Raising a lower bound with T1 and T2 operators, a few at a time: 6 electrons in 5 orbitals of 2-azabutadiene

2-azabutadiene (C₃H₅N, SMILES C=CN=C, with its heavy atoms numbered from the left). Bond lengths in Å: C1–C2 1.33; C1–H6 1.08. We keep 6 electrons in 5 localized RHF/6-31G orbitals, and freeze the other 24. Filled in the mean field: 1 = σ(C1–H6), 2 = sp(N), 3 = π(C1–C2). Empty: 4 = π*(C1–C2), 5 = σ*(C1–H6).

Let a_p and b_p remove an up and a down electron from orbital p, and E_pq = a_p†a_q + b_p†b_q. Then H = Σ h_pq E_pq + ½ Σ (pq|rs) (E_pq E_rs − δ_qr E_ps) is defined by these rounded integrals, with h_pq = h_qp and (pq|rs) = (qp|rs) = (rs|pq). Any others are set to zero. That can drop small repulsion integrals. With that and the rounding, this H is only a model of the active space. Energies are in millihartree.
h11 = −2481, h22 = −2112, h33 = −2053, h44 = −1803, h55 = −1567, h12 = 7, h13 = 4, h14 = 1, h15 = −160, h23 = 41, h24 = −6, h34 = −94, h45 = −2
(11|11) = 689, (11|22) = 190, (11|33) = 374, (11|44) = 384, (11|55) = 643, (22|22) = 732, (22|33) = 247, (22|44) = 281, (22|55) = 187, (33|33) = 446, (33|44) = 457, (33|55) = 372, (44|44) = 492, (44|55) = 384, (55|55) = 649
(13|13) = 20, (14|14) = 23, (15|15) = 158, (23|23) = 4, (24|24) = 19, (34|34) = 135, (35|35) = 13, (45|45) = 17
(11|12) = −2, (11|13) = −2, (11|15) = 2, (11|23) = 14, (11|24) = 25, (11|25) = −2, (11|34) = 109, (22|12) = 3, (22|15) = 11, (22|23) = −8, (22|24) = −78, (22|25) = 5, (22|34) = −52, (22|45) = −2, (33|15) = 75, (33|24) = 28, (33|34) = 2, (44|15) = 83, (44|23) = −4, (44|24) = 27, (44|34) = −14, (55|12) = −2, (55|13) = −2, (55|15) = −11, (55|23) = 13, (55|24) = 25, (55|25) = −2, (55|34) = 106
(12|13) = 3, (12|14) = 3, (12|35) = 2, (12|45) = 2, (13|14) = 21, (13|25) = 2, (13|35) = 13, (13|45) = 15, (14|25) = 2, (14|35) = 15, (14|45) = 17, (15|23) = 4, (15|24) = 9, (15|34) = 35, (23|34) = 19, (24|34) = 4, (25|35) = 2, (25|45) = 2, (35|45) = 14

E₀ is the lowest energy of this finite-basis H for 6 electrons with total spin 0. ⟨H⟩ is linear in the moments γ_pq = ⟨E_pq⟩ and Γ(pq|rs) = ⟨E_pq E_rs⟩ − δ_qr γ_ps, the spin-free one- and two-electron reduced density matrices (RDMs). As H is real, we can take the state to be real, with γ_pq = γ_qp and Γ(pq|rs) = Γ(rs|pq) = Γ(qp|sr). Minimizing ⟨H⟩ over all values of the moments that meet a chosen set of necessary conditions is a semidefinite program, and gives a lower bound (the variational 2-RDM method, or bootstrap).

Our operators are the excitations E_pq, the triplet excitations M_pq = √6 b_p†a_q, the singlet pairs S_pq = b_q a_p + b_p a_q, the triplet pairs T_pq = √6 a_q a_p, the hole pairs S† and T†, and c_p = √2 a_p and c†. The square roots only clear fractions. Averaging a state over all directions of its spin leaves γ and Γ unchanged, so we always do so, for trial states too. Then γ and Γ determine the averages of our operators' products, through ⟨a_p†a_q⟩ = γ_pq/2, ⟨a_p†b_r†b_s a_q⟩ = [2Γ(pq|rs) + Γ(ps|rq)]/6 and ⟨a_p†a_r†a_s a_q⟩ = [Γ(pq|rs) − Γ(ps|rq)]/6, and the same with a and b exchanged.

The N-representability conditions that we impose are:
- Sum rules, two for the number of electrons and one for the total spin: Σ γ_pp = 6, Σ_r Γ(pq|rr) = 5γ_pq and Σ_r Γ(pr|rq) = −γ_pq.
- The square O†O has ⟨O†O⟩ ≥ 0 for every real combination O of the operators in a chosen basis, so that their moment matrix ⟨A†B⟩ is positive semidefinite. It has a block for each type of operator, and the constant 1 counts as type E. Complete blocks give the P (S, T), Q (S†, T†) and G (E, M) conditions.

For a cubic operator O, the three-body terms cancel in the anticommutator {O†, O} = O†O + OO†, which we take as its square. So ⟨{O†, O}⟩ ≥ 0 is one more condition on the same moments (Erdahl). Cubic operators in the basis get blocks of their own, with entries ⟨{A†, B}⟩. The blocks Ec and Ma hold the products E_pq c_r (spin 1/2) and M_pq a_r (spin 3/2), and if complete they give the T2 condition. Sc and Ta hold S_pq c_r (spin 1/2) and T_pq a_r (spin 3/2), and give T1. Not all are independent, as S_pq c_r + S_qr c_p + S_rp c_q = 0.

This H is small enough to diagonalize, so we do that first. To make a trial state, we take the main kets of the exact lowest state, and optimize and round their amplitudes. This trial state, which we don't normalize, gives an upper bound. In its kets, pq creates the singlet pair a_p†b_q† + a_q†b_p†, and pp creates a_p†b_p†.
ψ = 1000|11 22 33⟩ − 190|11 22 44⟩ − 87|22 33 55⟩ + 19|13 22 45⟩ + 18|22 44 55⟩ + 15|11 23 44⟩ − 12|22 33 44⟩ − 11|11 33 44⟩ − 8|11 22 34⟩ − 6|15 24 33⟩ − 5|11 22 55⟩ − 4|15 22 34⟩ − 3|11 24 33⟩ − 3|14 25 33⟩ − 2|15 22 33⟩ + 2|15 22 44⟩ − 2|23 44 55⟩
Its energy is U ≈ −8271.662, and its correlation energy, counted from its first ket, is 43. The orbitals hold 1.98, 2.00, 1.93, 0.07 and 0.02 electrons. By the gap we mean U minus the lower bound, and by a gain or loss a rise or fall of the lower bound. We also use E₀ to judge our progress and decide when to stop.

We start with every linear and quadratic operator in the basis. The bound is then −8273.215.

At each step we look for single operators or small groups that would rule out the current minimizer, and shortlist them, mainly by cheap estimates that use ψ. We try each candidate by solving again, and keep the one that raises the bound most per operator. Those that we show or work through are picked afterwards: the winner, and a sample that favours large gains and violations. Choices are made before rounding, and ties or very near ties are broken arbitrarily. Gains, losses and computed bounds follow from the rounded gaps, so a very small gain or loss shows as zero. Moments, matrix entries, weights and other diagnostics are each rounded from unrounded values, so they can disagree in the last digits, or show as zero when small. Numbers are computed in floating point unless they are called proved. Proved bounds are rounded outwards, and the windows between them come from the printed numbers, as do percentages. By the minimizer we mean the optimal moments, taken near their analytic centre if they aren't unique.

In tables, O combines the new operators, and perhaps some already in the basis, so that its square has a negative average at the minimizer.

Steps 1 to 5, showing only what we keep:
step | gap | add | O | ⟨{O†, O}⟩ | in ψ | gain
1 | 1.553 | S11c4, S13c5 | S13c5 + 0.2 S11c4 | −0.0069 | 0.0024 | 0.663
2 | 0.890 | S33c4 | S33c4 − 0.1 S11c4 | −0.0046 | 0.0019 | 0.188
3 | 0.702 | S55c4 | S13c5 + 0.13 S11c4 − 0.01 S55c4 | −0.0010 | 0.00017 | 0.134
4 | 0.568 | S15c3 | S33c4 − 0.8 S15c3 | −0.0023 | 0.0019 | 0.091
5 | 0.477 | S23c4 | S33c4 + 0.5 S23c4 − 0.1 S11c4 | −0.0018 | 0.00072 | 0.110

If a square averages to −v at the minimizer, forcing it up to zero should raise the bound by about kv²/2, where k is its stiffness. A new operator often gains more than that, since it allows other squares too. One extra solve gives the stiffness of every square: 1/k = gᵀ(∇²Φ)⁻¹g, where g is the gradient of that average with respect to the independent moments, and Φ = −μ Σ log det is the interior-point solver's barrier, summed over the blocks and scalar inequalities, at the central path's point with μ = gap/200.

Step 6. The gap is 0.367. We try 43 candidates, and show 7.
(a) The minimizer has Γ(11|34) = −0.0266 (−0.0246 in ψ; coefficient 218 in ⟨H⟩, counting every term with this moment). For A = M31a5, B = M41a5 and C = M13a5,
⟨{A†, A}⟩ = 3γ33 − 2Γ(11|33) + Γ(11|55) − Γ(13|31) − Γ(15|51) − 2Γ(33|55) − Γ(35|53) = 0.0004
⟨{A†, B}⟩ = 3γ34 − 2Γ(11|34) − Γ(13|41) − 2Γ(34|55) − Γ(35|54) = 0.0011, ⟨{B†, B}⟩ = 3γ44 − 2Γ(11|44) + Γ(11|55) − Γ(14|41) − Γ(15|51) − 2Γ(44|55) − Γ(45|54) = 0.002
⟨{A†, C}⟩ = −3Γ(13|13) = −0.020, ⟨{B†, C}⟩ = −3Γ(13|14) = 0.001, ⟨{C†, C}⟩ = 3γ11 − 2Γ(11|33) − 2Γ(11|55) − Γ(13|31) − Γ(15|51) + Γ(33|55) − Γ(35|53) = 0.25
So O = A − 0.4B + 0.1C has ⟨{O†, O}⟩ = −0.0017, against 0.00054 in ψ.
Adding M13a5, M31a5 and M41a5 would give the enlarged matrix the lowest eigenvalue −0.0015, whose eigenvector's square has stiffness 89000, which suggests a gain of 0.10. They gain 0.134, though none of them helps alone.
(b) The minimizer has γ44 = 0.0737 (0.0730 in ψ) and γ23 = −0.0057 (−0.0063 in ψ; coefficient 82 in ⟨H⟩). For A = S33c4, B = S23c4, C = S11c4 and D = S33c1,
⟨{A†, A}⟩ = 8 − 8γ33 − 4γ44 + 4Γ(33|33) + 4Γ(33|44) = 0.00298
⟨{A†, B}⟩ = −4γ23 + 4Γ(23|33) + 2Γ(23|44) = −0.00186, ⟨{B†, B}⟩ = 4 − 2γ22 − 2γ33 − 2γ44 + 2Γ(22|33) + Γ(22|44) + 2Γ(23|32) + Γ(33|44) = 0.0043
⟨{A†, C}⟩ = 4Γ(13|13) = 0.0260, ⟨{B†, C}⟩ = 4Γ(12|13) = 0.0022, ⟨{C†, C}⟩ = 8 − 8γ11 − 4γ44 + 4Γ(11|11) + 4Γ(11|44) = 0.339
⟨{A†, D}⟩ = −4γ14 + 4Γ(14|33) = −0.046, ⟨{B†, D}⟩ = 2Γ(14|32) = 0.000, ⟨{C†, D}⟩ = −4Γ(13|43) = 0.01, ⟨{D†, D}⟩ = 8 − 4γ11 − 8γ33 + 4Γ(11|33) + 4Γ(33|33) = 7.64
So O = A + 0.4B − 0.08C + 0.006D has ⟨{O†, O}⟩ = −0.00024, against 0.00070 in ψ.
Adding S33c1 would give eigenvalue −0.00024 and stiffness 160000, so we expect 0.005. It gains 0.010.
Gains from other candidates: S14c5 → 0.008; S22c4 → 0.032; S44c2, S44c3 and S45c1 → 0.051; S44c3 → 0.027; S45c3 → 0.002.
We keep M13a5, M31a5 and M41a5.

Step 7. The gap is 0.233. We try 51 candidates, and show 9.
(a) The minimizer has Γ(14|33) = −0.04 (0.00 in ψ; coefficient 0 in ⟨H⟩) and γ44 = 0.0735 (0.0730 in ψ). For A = S33c4, B = S23c4, C = S11c4 and D = S33c1,
⟨{A†, A}⟩ = 8 − 8γ33 − 4γ44 + 4Γ(33|33) + 4Γ(33|44) = 0.00304
⟨{A†, B}⟩ = −4γ23 + 4Γ(23|33) + 2Γ(23|44) = −0.00241, ⟨{B†, B}⟩ = 4 − 2γ22 − 2γ33 − 2γ44 + 2Γ(22|33) + Γ(22|44) + 2Γ(23|32) + Γ(33|44) = 0.0046
⟨{A†, C}⟩ = 4Γ(13|13) = 0.0226, ⟨{B†, C}⟩ = 4Γ(12|13) = 0.0030, ⟨{C†, C}⟩ = 8 − 8γ11 − 4γ44 + 4Γ(11|11) + 4Γ(11|44) = 0.34
⟨{A†, D}⟩ = −4γ14 + 4Γ(14|33) = −0.080, ⟨{B†, D}⟩ = 2Γ(14|32) = 0.000, ⟨{C†, D}⟩ = −4Γ(13|43) = 0.02, ⟨{D†, D}⟩ = 8 − 4γ11 − 8γ33 + 4Γ(11|33) + 4Γ(33|33) = 7.64
So O = A + 0.5B − 0.07C + 0.01D has ⟨{O†, O}⟩ = −0.00079, against 0.0010 in ψ.
Adding S33c1 would give eigenvalue −0.00066 and stiffness 58000, so we expect 0.013. It gains 0.015.
(b) The minimizer has Γ(33|55) = 0.0318 (0.0309 in ψ) and Γ(14|33) = −0.04 (0.00 in ψ; coefficient 0 in ⟨H⟩). For A = M31a5, B = M13a5 and C = M34a5,
⟨{A†, A}⟩ = 3γ33 − 2Γ(11|33) + Γ(11|55) − Γ(13|31) − Γ(15|51) − 2Γ(33|55) − Γ(35|53) = 0.00121
⟨{A†, B}⟩ = −3Γ(13|13) = −0.0170, ⟨{B†, B}⟩ = 3γ11 − 2Γ(11|33) − 2Γ(11|55) − Γ(13|31) − Γ(15|51) + Γ(33|55) − Γ(35|53) = 0.25
⟨{A†, C}⟩ = −Γ(13|34) − 2Γ(14|33) + Γ(14|55) − Γ(15|54) = 0.060, ⟨{B†, C}⟩ = −3Γ(13|43) = 0.01, ⟨{C†, C}⟩ = 3γ33 − 2Γ(33|44) − 2Γ(33|55) − Γ(34|43) − Γ(35|53) + Γ(44|55) − Γ(45|54) = 5.73
So O = A + 0.07B − 0.01C has ⟨{O†, O}⟩ = −0.00059, against 0.00065 in ψ.
Adding M34a5 would give eigenvalue −0.00057 and stiffness 74000, so we expect 0.012. It gains 0.022.
Gains from other candidates: M11a4 → 0.002; M13a4 → 0.004; M21a5 → 0.011; M53a4 → 0.005; M53a5 and M54a5 → 0.015; M54a5 → 0.005; S14c3 → 0.003.
We keep M34a5, which takes two electrons from π*(C1–C2) and σ*(C1–H6) and puts one into π(C1–C2).

The dual solution is a certificate: it writes ⟨H⟩ as the bound plus nonnegative terms, such as weighted squares. A term's slack is its value in ψ, so the slacks add up to the gap and show where the bound, or ψ, falls short. In a tight certificate, an operator's square can therefore have a large weight only if the operator nearly annihilates ψ. A certificate's split into squares isn't unique, so squares that we quote in different places can come from different splits.

Step 8. The gap is 0.211. We try 51 candidates, and show 12.
Terms with most slack, taking at most one from each block: the square of E34 − 0.95 E15 + 0.23 E55 − 0.27 + … with weight 135 has 0.06; the square of M31a5 − 0.24 M41a5 + 0.07 M13a5 + … with weight 165 has 0.021.
(a) The minimizer has Γ(11|44) = 0.1435 (0.1423 in ψ). For A = M41a5 and B = M14a5,
⟨{A†, A}⟩ = 3γ44 − 2Γ(11|44) + Γ(11|55) − Γ(14|41) − Γ(15|51) − 2Γ(44|55) − Γ(45|54) = 0.000926
⟨{A†, B}⟩ = −3Γ(14|14) = 0.0750, ⟨{B†, B}⟩ = 3γ11 − 2Γ(11|44) − 2Γ(11|55) − Γ(14|41) − Γ(15|51) + Γ(44|55) − Γ(45|54) = 5.73
So O = A − 0.013B has ⟨{O†, O}⟩ = −0.000056, against 0.00014 in ψ.
Adding M14a5 would give eigenvalue −0.00022 and stiffness 110000, so we expect 0.003. It gains 0.008.
(b) The minimizer has Γ(33|55) = 0.0321 (0.0309 in ψ) and Γ(11|34) = −0.0258 (−0.0246 in ψ; coefficient 218 in ⟨H⟩). For A = M31a5, B = M41a5, C = M21a5 and D = M13a5,
⟨{A†, A}⟩ = 3γ33 − 2Γ(11|33) + Γ(11|55) − Γ(13|31) − Γ(15|51) − 2Γ(33|55) − Γ(35|53) = 0.001219
⟨{A†, B}⟩ = 3γ34 − 2Γ(11|34) − Γ(13|41) − 2Γ(34|55) − Γ(35|54) = 0.00022, ⟨{B†, B}⟩ = 3γ44 − 2Γ(11|44) + Γ(11|55) − Γ(14|41) − Γ(15|51) − 2Γ(44|55) − Γ(45|54) = 0.00093
⟨{A†, C}⟩ = 3γ23 − 2Γ(11|23) − Γ(12|31) − 2Γ(23|55) − Γ(25|53) = −0.00047, ⟨{B†, C}⟩ = 3γ24 − 2Γ(11|24) − Γ(12|41) − 2Γ(24|55) − Γ(25|54) = −0.00004, ⟨{C†, C}⟩ = 3γ22 − 2Γ(11|22) + Γ(11|55) − Γ(12|21) − Γ(15|51) − 2Γ(22|55) − Γ(25|52) = 0.0034
⟨{A†, D}⟩ = −3Γ(13|13) = −0.01693, ⟨{B†, D}⟩ = −3Γ(13|14) = 0.0007, ⟨{C†, D}⟩ = −3Γ(12|13) = −0.0022, ⟨{D†, D}⟩ = 3γ11 − 2Γ(11|33) − 2Γ(11|55) − Γ(13|31) − Γ(15|51) + Γ(33|55) − Γ(35|53) = 0.255
So O = A − 0.3B + 0.2C + 0.07D has ⟨{O†, O}⟩ = −0.000088, against 0.00010 in ψ.
Adding M21a5 would give eigenvalue −0.00010 and stiffness 1100000, so we expect 0.006. It gains 0.012.
(c) The minimizer has Γ(14|54) = −0.0004 (0.0001 in ψ; coefficient 34 in ⟨H⟩) and Γ(11|44) = 0.1435 (0.1423 in ψ). For A = M54a5 and B = M41a5,
⟨{A†, A}⟩ = 3γ55 − Γ(44|55) − 2Γ(45|54) − 3Γ(55|55) = 0.0003
⟨{A†, B}⟩ = −3Γ(14|54) = 0.00111, ⟨{B†, B}⟩ = 3γ44 − 2Γ(11|44) + Γ(11|55) − Γ(14|41) − Γ(15|51) − 2Γ(44|55) − Γ(45|54) = 0.0009
So O = A − 0.8B has ⟨{O†, O}⟩ = −0.00090, against 0.0013 in ψ.
Adding M54a5 would give eigenvalue −0.00082 and stiffness 17000, so we expect 0.006. It gains 0.006.
Gains from other candidates: M11a4, M51a4 and M54a5 → 0.016; M43a4 → 0.010; M53a5 and M54a5 → 0.012; S11c5 → 0.004; S23c1 → 0.003; S33c1 → 0.002; S34c5 → 0.001; S44c2, S44c3 and S45c1 → 0.011; S44c3 and S45c1 → 0.006.
We keep M21a5, which takes two electrons from σ(C1–H6) and σ*(C1–H6) and puts one into sp(N). Since M21a5 puts an electron into the nearly full sp(N), and its adjoint puts an electron into the nearly full σ(C1–H6), both nearly annihilate ψ, and its square averages to only 0.0029 there. The new certificate has M21a5 in the square of M31a5 − 0.22 M41a5 + 0.1 M21a5 + 0.07 M13a5 + …, with weight 182, and its cross terms with M21a5 supply 16 of the coefficient 50 of Γ(11|24) in ⟨H⟩.

Step 9. The gap is 0.199. We try 52 candidates, and show 11.
Slack in each block or other part of the certificate, leaving out any that rounds to zero: E 0.117, M 0.019, S 0.019, S† 0.017, T† 0.006, Ma 0.012, Sc 0.009.
(a) The minimizer has Γ(35|53) = −0.0167 (−0.0159 in ψ; coefficient 13 in ⟨H⟩) and γ55 = 0.01728 (0.01699 in ψ). For A = S15c3, B = S13c5 and C = S25c1,
⟨{A†, A}⟩ = 4 − 2γ11 − 2γ33 − 2γ55 + Γ(11|33) + 2Γ(11|55) + 2Γ(15|51) + Γ(33|55) = 0.00365
⟨{A†, B}⟩ = −2 + γ11 + γ33 + γ55 − Γ(11|33) − Γ(11|55) − Γ(13|31) − Γ(15|51) + Γ(35|53) = −0.00507, ⟨{B†, B}⟩ = 4 − 2γ11 − 2γ33 − 2γ55 + 2Γ(11|33) + Γ(11|55) + 2Γ(13|31) + Γ(33|55) = 0.00732
⟨{A†, C}⟩ = γ23 + Γ(12|31) − Γ(23|55) − Γ(25|53) = 0.00090, ⟨{B†, C}⟩ = γ23 − Γ(11|23) − Γ(12|31) − Γ(23|55) − Γ(25|53) = −0.00024, ⟨{C†, C}⟩ = 4 − 2γ11 − 2γ22 − 2γ55 + Γ(11|22) + Γ(11|55) + 2Γ(22|55) + 2Γ(25|52) = 0.0018
So O = A + 0.7B − 0.4C has ⟨{O†, O}⟩ = −0.00016, against 0.000091 in ψ.
Adding S25c1 would give eigenvalue −0.00011 and stiffness 450000, so we expect 0.003. It gains 0.010.
(b) The minimizer has Γ(11|44) = 0.1437 (0.1423 in ψ) and Γ(14|54) = −0.0004 (0.0001 in ψ; coefficient 34 in ⟨H⟩). For A = M41a5, B = M54a5 and C = M53a5,
⟨{A†, A}⟩ = 3γ44 − 2Γ(11|44) + Γ(11|55) − Γ(14|41) − Γ(15|51) − 2Γ(44|55) − Γ(45|54) = 0.0009
⟨{A†, B}⟩ = −3Γ(14|54) = 0.0011, ⟨{B†, B}⟩ = 3γ55 − Γ(44|55) − 2Γ(45|54) − 3Γ(55|55) = 0.0004
⟨{A†, C}⟩ = −2Γ(13|54) − Γ(14|53) = 0.0028, ⟨{B†, C}⟩ = −Γ(34|55) − 2Γ(35|54) = −0.0005, ⟨{C†, C}⟩ = 3γ55 − Γ(33|55) − 2Γ(35|53) − 3Γ(55|55) = 0.007
So O = A − 0.8B − 0.4C has ⟨{O†, O}⟩ = −0.0020, against 0.00045 in ψ.
Adding M53a5 and M54a5 would give eigenvalue −0.0013 and stiffness 14000, so we expect 0.012. They gain 0.011, and separately they gain 0.004 and 0.005.
Gains from other candidates: M11a4, M43a4 and M54a5 → 0.018; M43a4 → 0.009; M43a4 and M54a5 → 0.018; M51a4 → 0.006; M54a5 → 0.005; S12c5 → 0.002; S14c5 → 0.001; S33c1 → 0.000; S33c5 → 0.004.
We keep S25c1, which takes three electrons from σ(C1–H6), sp(N) and σ*(C1–H6). Since S25c1 takes an electron from the nearly empty σ*(C1–H6), and its adjoint puts an electron into the nearly full sp(N), both nearly annihilate ψ, and its square averages to only 0.0018 there. The new certificate has S25c1 in the square of S13c5 + 0.56 S15c3 − 0.12 S25c1 + 0.07 S11c4 + …, with weight 223, and its cross terms with S25c1 supply 7.8 of the coefficient 18 of Γ(15|42) in ⟨H⟩.

Step 10. The gap is 0.189. We try 51 candidates, and show 11.
(a) The minimizer has Γ(11|44) = 0.1436 (0.1423 in ψ) and Γ(14|54) = −0.0003 (0.0001 in ψ; coefficient 34 in ⟨H⟩). For A = M41a5, B = M54a5 and C = M51a4,
⟨{A†, A}⟩ = 3γ44 − 2Γ(11|44) + Γ(11|55) − Γ(14|41) − Γ(15|51) − 2Γ(44|55) − Γ(45|54) = 0.0010
⟨{A†, B}⟩ = −3Γ(14|54) = 0.00091, ⟨{B†, B}⟩ = 3γ55 − Γ(44|55) − 2Γ(45|54) − 3Γ(55|55) = 0.0005
⟨{A†, C}⟩ = −3Γ(45|45) = −0.0130, ⟨{B†, C}⟩ = Γ(14|45) − Γ(15|44) + 3Γ(15|55) = 0.0040, ⟨{C†, C}⟩ = 3γ55 + Γ(11|44) − 2Γ(11|55) − Γ(14|41) − Γ(15|51) − 2Γ(44|55) − Γ(45|54) = 0.26
So O = A − B + 0.1C has ⟨{O†, O}⟩ = −0.0011, against 0.0014 in ψ.
Adding M51a4 and M54a5 would give eigenvalue −0.0010 and stiffness 14000, so we expect 0.007. They gain 0.012, and separately they gain 0.005 and 0.003.
(b) The minimizer has Γ(11|34) = −0.0259 (−0.0246 in ψ; coefficient 218 in ⟨H⟩) and Γ(11|44) = 0.1436 (0.1423 in ψ). For A = M41a5, B = M31a5, C = M43a4 and D = M13a5,
⟨{A†, A}⟩ = 3γ44 − 2Γ(11|44) + Γ(11|55) − Γ(14|41) − Γ(15|51) − 2Γ(44|55) − Γ(45|54) = 0.00102
⟨{A†, B}⟩ = 3γ34 − 2Γ(11|34) − Γ(13|41) − 2Γ(34|55) − Γ(35|54) = 0.00021, ⟨{B†, B}⟩ = 3γ33 − 2Γ(11|33) + Γ(11|55) − Γ(13|31) − Γ(15|51) − 2Γ(33|55) − Γ(35|53) = 0.00122
⟨{A†, C}⟩ = Γ(13|54) − Γ(14|53) = −0.00210, ⟨{B†, C}⟩ = 0, ⟨{C†, C}⟩ = 3γ44 − Γ(33|44) − 2Γ(34|43) − 3Γ(44|44) = 0.0047
⟨{A†, D}⟩ = −3Γ(13|14) = 0.0007, ⟨{B†, D}⟩ = −3Γ(13|13) = −0.0167, ⟨{C†, D}⟩ = −2Γ(14|45) − Γ(15|44) = −0.0007, ⟨{D†, D}⟩ = 3γ11 − 2Γ(11|33) − 2Γ(11|55) − Γ(13|31) − Γ(15|51) + Γ(33|55) − Γ(35|53) = 0.255
So O = A − 0.9B + 0.4C − 0.06D has ⟨{O†, O}⟩ = −0.00023, against 0.00024 in ψ.
Adding M43a4 would give eigenvalue −0.00013 and stiffness 410000, so we expect 0.003. It gains 0.007.
Gains from other candidates: M11a3 → 0.000; M13a4 → 0.003; M43a4 and M54a5 → 0.014; M54a5 → 0.003; S14c3 → 0.003; S14c5 → 0.000; S44c2, S44c3 and S55c3 → 0.008; S44c5 → 0.004; S45c1 → 0.000.
We keep M43a4, which takes two electrons from π(C1–C2) and π*(C1–C2) and puts one into π*(C1–C2). The new certificate has M43a4 in the square of M31a5 − 0.24 M41a5 + 0.12 M21a5 − 0.1 M43a4 + …, with weight 184, and its cross terms with M43a4 supply 8.8 of the coefficient 30 of Γ(13|54) in ⟨H⟩.

Step 11. The gap is 0.182. We try 50 candidates, and show 10.
(a) The minimizer has Γ(11|44) = 0.1436 (0.1423 in ψ) and Γ(14|54) = −0.00027 (0.00006 in ψ; coefficient 34 in ⟨H⟩). For A = M41a5, B = M54a5 and C = M43a4,
⟨{A†, A}⟩ = 3γ44 − 2Γ(11|44) + Γ(11|55) − Γ(14|41) − Γ(15|51) − 2Γ(44|55) − Γ(45|54) = 0.0010
⟨{A†, B}⟩ = −3Γ(14|54) = 0.00080, ⟨{B†, B}⟩ = 3γ55 − Γ(44|55) − 2Γ(45|54) − 3Γ(55|55) = 0.0005
⟨{A†, C}⟩ = Γ(13|54) − Γ(14|53) = −0.0020, ⟨{B†, C}⟩ = Γ(34|55) + 2Γ(35|54) = 0.0005, ⟨{C†, C}⟩ = 3γ44 − Γ(33|44) − 2Γ(34|43) − 3Γ(44|44) = 0.0047
So O = A − 0.9B + 0.5C has ⟨{O†, O}⟩ = −0.0013, against 0.00047 in ψ.
Adding M54a5 would give eigenvalue −0.00091 and stiffness 14000, so we expect 0.006. It gains 0.007.
(b) The minimizer has Γ(11|44) = 0.1436 (0.1423 in ψ) and Γ(14|54) = −0.00027 (0.00006 in ψ; coefficient 34 in ⟨H⟩). For A = M41a5, B = M11a4, C = M43a4 and D = M13a5,
⟨{A†, A}⟩ = 3γ44 − 2Γ(11|44) + Γ(11|55) − Γ(14|41) − Γ(15|51) − 2Γ(44|55) − Γ(45|54) = 0.00098
⟨{A†, B}⟩ = −3Γ(14|54) = 0.00080, ⟨{B†, B}⟩ = 3γ11 − 3Γ(11|11) − Γ(11|44) − 2Γ(14|41) = 0.0072
⟨{A†, C}⟩ = Γ(13|54) − Γ(14|53) = −0.00200, ⟨{B†, C}⟩ = −Γ(11|34) − 2Γ(13|41) = 0.0005, ⟨{C†, C}⟩ = 3γ44 − Γ(33|44) − 2Γ(34|43) − 3Γ(44|44) = 0.0047
⟨{A†, D}⟩ = −3Γ(13|14) = 0.0007, ⟨{B†, D}⟩ = Γ(13|45) − Γ(15|43) = −0.0391, ⟨{C†, D}⟩ = −2Γ(14|45) − Γ(15|44) = −0.0008, ⟨{D†, D}⟩ = 3γ11 − 2Γ(11|33) − 2Γ(11|55) − Γ(13|31) − Γ(15|51) + Γ(33|55) − Γ(35|53) = 0.256
So O = A − 0.6B + 0.4C − 0.1D has ⟨{O†, O}⟩ = −0.00068, against 0.00061 in ψ.
Adding M11a4 would give eigenvalue −0.00053 and stiffness 17000, so we expect 0.002. It gains 0.003.
Gains from other candidates: M31a4 → 0.004; S15c4 → 0.000; S23c1 → 0.004; S34c2 → 0.001; S34c5 → 0.002; S44c2, S44c3 and S45c1 → 0.008; S45c1 → 0.001; S45c2 → 0.004.
We keep M54a5, which takes two electrons from π*(C1–C2) and σ*(C1–H6) and puts one into σ*(C1–H6). The new certificate has M54a5 in the square of M31a5 − 0.72 M54a5 + 0.5 M41a5 + 0.21 M43a4 + …, with weight 12, and its cross terms with M54a5 supply 18 of the coefficient 30 of Γ(13|54) in ⟨H⟩.

Step 12. The gap is 0.175. We try 58 candidates, and show 10.
add | lowest eigenvector of the enlarged matrix | eigenvalue −v | eigenvector's square in ψ | k | kv²/2 | gain
M13a4 | 0.9 M31a5 − 0.3 M41a5 + 0.2 M13a4 − 0.1 M43a4 + … | −0.000035 | 0.000063 | 1400000 | 0.001 | 0.003
M14a5 | 0.8 M41a5 − 0.6 M54a5 + 0.1 M43a4 − 0.009 M14a5 + … | −0.00022 | 0.00020 | 93000 | 0.002 | 0.004
M31a4 | 0.8 M31a5 − 0.5 M41a5 + 0.2 M54a5 − 0.016 M31a4 + … | −0.000066 | 0.00013 | 550000 | 0.001 | 0.004
M41a3 | 0.8 M31a5 − 0.5 M41a5 + 0.2 M54a5 − 0.004 M41a3 + … | −0.000075 | 0.00014 | 480000 | 0.001 | 0.005
M44a5 | 0.7 M44a5 + 0.5 M41a5 − 0.4 M31a5 − 0.3 M54a5 + … | −0.00019 | 0.00025 | 11000 | <0.001 | 0.001
S14c5, S15c4 | 0.6 S14c5 − 0.6 S13c5 − 0.4 S15c4 + 0.3 S15c3 + … | −0.00048 | 0.000086 | 6200 | 0.001 | 0.002
S23c1 | 0.8 S13c5 + 0.5 S15c3 − 0.1 S25c1 − 0.003 S23c1 + … | −0.000023 | 0.000041 | 5200000 | 0.001 | 0.004
S33c1 | 0.8 S13c5 − 0.4 S33c4 + 0.4 S15c3 − 0.003 S33c1 + … | −0.000062 | 0.00013 | 510000 | 0.001 | 0.002
S44c5 | 0.7 S13c5 − 0.6 S33c4 − 0.4 S23c4 + 0.004 S44c5 + … | −0.00011 | 0.00024 | 160000 | 0.001 | 0.004
S55c3 | 0.7 S15c3 + 0.5 S33c4 + 0.3 S23c4 − 0.012 S55c3 + … | −0.000028 | 0.000085 | 170000 | <0.001 | 0.001
We keep M41a3, which takes two electrons from σ(C1–H6) and π(C1–C2) and puts one into π*(C1–C2).

Step 13. The gap is 0.170. We try 69 candidates, and show 5.
Gains from some candidates: M14a5 → 0.003; M24a5 → 0.000; S14c5 and S15c4 → 0.000; S33c5 → 0.003; S44c5 → 0.003.
A larger group can help where its members can't. So when progress is slow, we may also add many of a block's operators at once, and repeatedly drop those that the certificate needs least. Of the groups along the way that are small enough for one step (never over 14) and keep over 15% of the gain that the pruning starts with, we take the one that gains most per operator. Blocks that are hardly violated or lack fewer than four operators are left out. A dash means that the operators added gain too little to be worth pruning, or that pruning left no such group. In block Ec the pruning starts from only 64 of the missing operators.
block | lowest eigenvalue if complete | missing operators | gain from all | group left by pruning | its gain | per operator
Ec | −0.0013 | 125 | 0.136 | – | – | –
Ma | −0.0012 | 42 | 0.096 | M11a4, M12a5, M31a2, M31a3, M32a4, M33a4, M43a5, M51a2, M51a3 | 0.037 | 0.0041
Sc | −0.0013 | 43 | 0.087 | S11c2, S11c3, S11c5, S15c4, S22c3, S34c5, S44c1, S44c2, S44c3, S44c5, S45c1, S55c1, S55c2, S55c3 | 0.055 | 0.0039
We keep M11a4, M12a5, M31a2, M31a3, M32a4, M33a4, M43a5, M51a2 and M51a3.

Step 14. The gap is 0.133. We try 45 candidates, and show 9.
Slack by part: E 0.077, M 0.012, S 0.011, S† 0.012, T† 0.005, Ma 0.016.
Terms with most slack: the square of E15 + 0.13 E44 + 0.11 E33 − 0.1 + … with weight 454 has 0.044.
(a) The minimizer has Γ(14|41) = −0.0724 (−0.0716 in ψ; coefficient 23 in ⟨H⟩). For A = M11a3 and B = M43a4,
⟨{A†, A}⟩ = 3γ11 − 3Γ(11|11) − Γ(11|33) − 2Γ(13|31) = 0.00036
⟨{A†, B}⟩ = Γ(11|44) + 2Γ(14|41) = −0.00140, ⟨{B†, B}⟩ = 3γ44 − Γ(33|44) − 2Γ(34|43) − 3Γ(44|44) = 0.0044
So O = A + 0.3B has ⟨{O†, O}⟩ = −0.000084, against 0.00036 in ψ.
Adding M11a3 would give eigenvalue −0.00066 and stiffness 18000, so we expect 0.004. It gains 0.005.
(b) For A = M32a4, B = M54a5, C = M42a3 and D = M51a2,
⟨{A†, A}⟩ = 3γ33 − 2Γ(22|33) + Γ(22|44) − Γ(23|32) − Γ(24|42) − 2Γ(33|44) − Γ(34|43) = 0.211520
⟨{A†, B}⟩ = Γ(23|55) + 2Γ(25|53) = −0.000543, ⟨{B†, B}⟩ = 3γ55 − Γ(44|55) − 2Γ(45|54) − 3Γ(55|55) = 0.00039
⟨{A†, C}⟩ = −3Γ(34|34) = 1.10015, ⟨{B†, C}⟩ = 0, ⟨{C†, C}⟩ = 3γ44 + Γ(22|33) − 2Γ(22|44) − Γ(23|32) − Γ(24|42) − 2Γ(33|44) − Γ(34|43) = 5.7761
⟨{A†, D}⟩ = 2Γ(14|35) + Γ(15|34) = −0.1133, ⟨{B†, D}⟩ = Γ(14|25) − Γ(15|24) = 0.0200, ⟨{C†, D}⟩ = 2Γ(13|45) + Γ(15|43) = −0.0312, ⟨{D†, D}⟩ = 3γ55 + Γ(11|22) − 2Γ(11|55) − Γ(12|21) − Γ(15|51) − 2Γ(22|55) − Γ(25|52) = 5.94
So O = A + 0.5B − 0.19C + 0.016D has ⟨{O†, O}⟩ = −0.000061, against 0.00036 in ψ.
Adding M42a3 would give eigenvalue −0.00016 and stiffness 170000, so we expect 0.002. It gains 0.003.
(c) The minimizer has Γ(45|54) = 0.0015 (0.0010 in ψ; coefficient 17 in ⟨H⟩). For A = M44a5 and B = M43a5,
⟨{A†, A}⟩ = 3γ44 − 3Γ(44|44) − Γ(44|55) − 2Γ(45|54) = 0.00031
⟨{A†, B}⟩ = −3Γ(34|44) + Γ(34|55) − Γ(35|54) = −0.0116, ⟨{B†, B}⟩ = 3γ44 − 2Γ(33|44) + Γ(33|55) − Γ(34|43) − Γ(35|53) − 2Γ(44|55) − Γ(45|54) = 0.26
So O = A + 0.05B has ⟨{O†, O}⟩ = −0.00020, against 0.00045 in ψ.
Adding M44a5 would give eigenvalue −0.00040 and stiffness 56000, so we expect 0.004. It gains 0.012.
Gains from other candidates: M11a5, M41a4 and M44a5 → 0.024; M11a5, M44a5 and M51a5 → 0.026; M41a4 and M44a5 → 0.014; M51a4 → 0.005; S14c5 and S15c4 → 0.009; S15c4 → 0.001.
We keep M44a5, which takes two electrons from π*(C1–C2) and σ*(C1–H6) and puts one into π*(C1–C2).

Step 15. The gap is 0.121. We try 40 candidates, and show 6.
add | eigenvector | −v | in ψ | k | kv²/2 | gain
M11a3 | 0.7 M11a3 + 0.5 M11a4 − 0.4 M33a4 + 0.2 M43a4 + … | −0.00049 | 0.00023 | 14000 | 0.002 | 0.002
M11a5, M31a4, M51a5 | 0.6 M11a5 − 0.5 M44a5 + 0.5 M51a5 − 0.2 M31a3 + … | −0.00068 | 0.000063 | 67000 | 0.015 | 0.018
M11a5, M51a5 | 0.7 M44a5 − 0.5 M51a5 − 0.3 M11a5 − 0.2 M31a5 + … | −0.00051 | 0.00014 | 47000 | 0.006 | 0.014
M21a4 | M44a5 + 0.1 M31a5 − 0.07 M11a4 − 0.04 M21a4 + … | −0.000092 | 0.00019 | 680000 | 0.003 | 0.003
M51a4 | 0.6 M54a5 + 0.6 M43a4 + 0.4 M11a4 − 0.08 M51a4 + … | −0.00044 | 0.00025 | 22000 | 0.002 | 0.003
S14c5, S15c4 | 0.7 S14c5 − 0.5 S13c5 − 0.4 S15c4 + 0.3 S15c3 + … | −0.00058 | 0.000090 | 14000 | 0.002 | 0.005
We keep M11a5 and M51a5. The new certificate has M11a5 in the square of M31a3 + 0.94 M44a5 − 0.4 M51a5 − 0.32 M11a5 + …, with weight 36, and its cross terms with M11a5 supply 23 of the coefficient 150 of Γ(15|33) in ⟨H⟩.

At step 12 we also tried adding many operators at once and pruning them, but got no better small group. With 27 operators added, the bound is −8271.769 and the gap is 0.107. We stop here, because little is left to gain in this way.

To judge what completing one block would gain, we can add up kv²/2 over the negative eigenvectors that it would have at the last minimizer:
block | lowest eigenvalue | Σ kv²/2 | gain
Ec | −0.0011 | 0.074 | 0.073
Ma | −0.00072 | 0.015 | 0.033
Sc | −0.00070 | 0.010 | 0.027
Ta | 0 | 0 | 0.000
Completing every cubic block would leave a gap of 0.034.

The sum-of-squares certificate for the conditions that we chose, rounded to rational numbers and verified in exact arithmetic, proves E₀ ≥ −8271.769. These are some of its main squares:
weight | operator | slack
403 | E15 + 0.13 E44 + 0.12 E34 − 0.28 + … | 0.034
139 | S33† + 0.19 S44† + 0.13 S11† + 0.11 S24† + … | 0.008
133 | S11† + 0.14 S23† + 0.09 S55† − 0.07 S24† + … | 0.005
147 | M31a5 − 0.28 M41a5 − 0.13 M54a5 + 0.12 M21a5 + … | 0.007
117 | M31a3 − 0.24 M54a5 + 0.23 M44a5 − 0.1 M51a5 + … | 0.007
107 | M11a4 − 0.55 M33a4 + 0.28 M12a5 − 0.24 M54a5 + … | 0.004
To see why S33† and S44† go together, note that S33†|11 22 44⟩ = S44†|11 22 33⟩. These kets have amplitudes −190 and 1000 in ψ, so they cancel in S33† + 0.19 S44†. Its square averages to 0.0001 in ψ, against 0.14 for S33† alone.
Note that S11†|22 33 55⟩ = S55†|11 22 33⟩. These kets have amplitudes −87 and 1000 in ψ, so they cancel in S11† + 0.087 S55†. Its square averages to 0.00057 in ψ, against 0.031 for S11† alone.

With the trial state, we have proved −8271.769 ≤ E₀ ≤ −8271.662, a window of 0.107, or 0.25% of ψ's correlation energy. Our earlier diagonalization gave E₀ ≈ −8271.692, so the lower bound is off by 0.077 and the upper by 0.030.